Random springs in a harmonic two-leg ladder: the zero-point energy

Atoms of mass 1 on the infinite two-leg ladder have one displacement x each. A site has 2 leg bonds and 1 rung bond. A bond costs ½K(x_i − x_j)², with K = 2 (leg) and 1 (rung). Independently, with probability 1/4, each leg bond has its stiffness multiplied by 3.
Bound the quantum ground-state energy per atom, e, with ħ = 1.

Bounds and ranges, including those in percent, are rounded outwards (lower ends down, upper ends up). Gaps and other percentages come from the printed bounds.

Let ξ = 1 or 3 be the factor on a leg bond's stiffness, so that ξ_k = ⟨ξᵏ⟩ = 3/2, 3, 15/2, 21. With D the force-constant matrix in mass-weighted coordinates, e = ½ tr √D per atom. This is 1.04325 to 1.04330 if every ξ = 1, and 1.66037 to 1.66045 if every ξ = 3. It is jointly concave in the ξ's and, as a trace norm, jointly convex in their square roots. By Jensen's inequality, the uniform crystal with ξ = 3/2 gives e ≤ 1.2292, and that with ξ = 1.399 ≤ ⟨√ξ⟩² gives e ≥ 1.1940. Raising one ξ lowers D^(−1/2), and with it the slope of e in any other, so e is also concave in the probability. Two pure domains thus give e ≥ 3/4 × 1.04325 + 1/4 × 1.66037 ≥ 1.1975.

At most μ₀ = 1 mode per atom can have ω > 0. The moments μ_k = tr Dᵏ per atom are sums over closed walks on the springs. Staying on one has the weight K(1/m_i + 1/m_j), and stepping to another at the same atom ±K/m. Using one leg bond j times brings a factor ξ_j:
μ₁ = 1 + 4ξ₁ = 7
μ₂ = 2 + 8ξ₁ + 16ξ₂ + 8ξ₁² = 80
μ₃ = 4 + 24ξ₁ + 48ξ₂ + 24ξ₁² + 64ξ₃ + 96ξ₁ξ₂ = 1150
μ₄ = 8 + 64ξ₁ + 160ξ₂ + 128ξ₁² + 256ξ₃ + 384ξ₁ξ₂ + 256ξ₄ + 512ξ₁ξ₃ + 288ξ₂² + 64ξ₁²ξ₂ = 18680

Now 2e sums ω over the modes, and μ_k sums ω²ᵏ. By Hölder's inequality, e ≤ ½√(μ₀μ₁) ≤ 1.3229 and e ≥ ½√(μ₁³/μ₂) ≥ 1.0353. Polynomials that are nonnegative for ω ≥ 0 and have no odd power beyond ω, summed over the modes, do better:
(ω − 2)²(ω − 4)²(ω² + 12ω + 44) = ω⁶ − 48ω⁴ + 1200ω² − 3456ω + 2816 ≥ 0, so 6912e ≤ 2816μ₀ + 1200μ₁ − 48μ₂ + μ₃, or e ≤ 1.2336.
ω(ω − 3)²(ω − 4)²(61ω³ + 854ω² + 4309ω + 8232) = 61ω⁸ − 3194ω⁶ + 64621ω⁴ − 762480ω² + 1185408ω ≥ 0, so 2370816e ≥ 762480μ₁ − 64621μ₂ + 3194μ₃ − 61μ₄, or e ≥ 1.1393.

Such polynomials with n double roots need the moments up to μ_2n, and the best roots are Gauss nodes. The moments are exact, from an expansion in the fluctuations of ξ with the listed number of terms.
n | μ_2n/μ_(2n−1) | terms | e ≥ | e ≤ | gap/upper bound | seconds from n − 1 to n
2 | 16.2 | 35 | 1.152 | 1.233 | 6.6% | 0.003
3 | 18.2 | 123 | 1.178 | 1.217 | 3.2% | 0.003
4 | 19.3 | 398 | 1.1901 | 1.2109 | 1.7% | 0.006
5 | 20.1 | 1211 | 1.1937 | 1.2081 | 1.2% | 0.008
6 | 20.7 | 3532 | 1.1963 | 1.2062 | 0.82% | 0.02
8 | 21.5 | 27626 | 1.1988 | 1.2045 | 0.47% | 0.2
10 | 21.9 | 202582 | 1.2001 | 1.2038 | 0.31% | 2
12 | 22.3 | 1430284 | 1.20081 | 1.20337 | 0.21% | 12
13 | 22.4 | 3763240 | 1.20103 | 1.20322 | 0.18% | 32
In all, 1.20103 ≤ e ≤ 1.20322.

The random mixture lies 0.2% to 0.5% above two pure domains. At other probabilities, with n = 12:
probability | μ₁ | μ₂ | e ≥ | e ≤ | excess over domains
0.1 | 5.8 | 51.92 | 1.10565 | 1.10817 | 0.05% to 0.30%
0.5 | 9 | 130 | 1.35703 | 1.35944 | 0.3% to 0.6%
0.75 | 11 | 184 | 1.50996 | 1.51215 | 0.2% to 0.5%
0.9 | 12.2 | 218.32 | 1.59999 | 1.60199 | 0.07% to 0.21%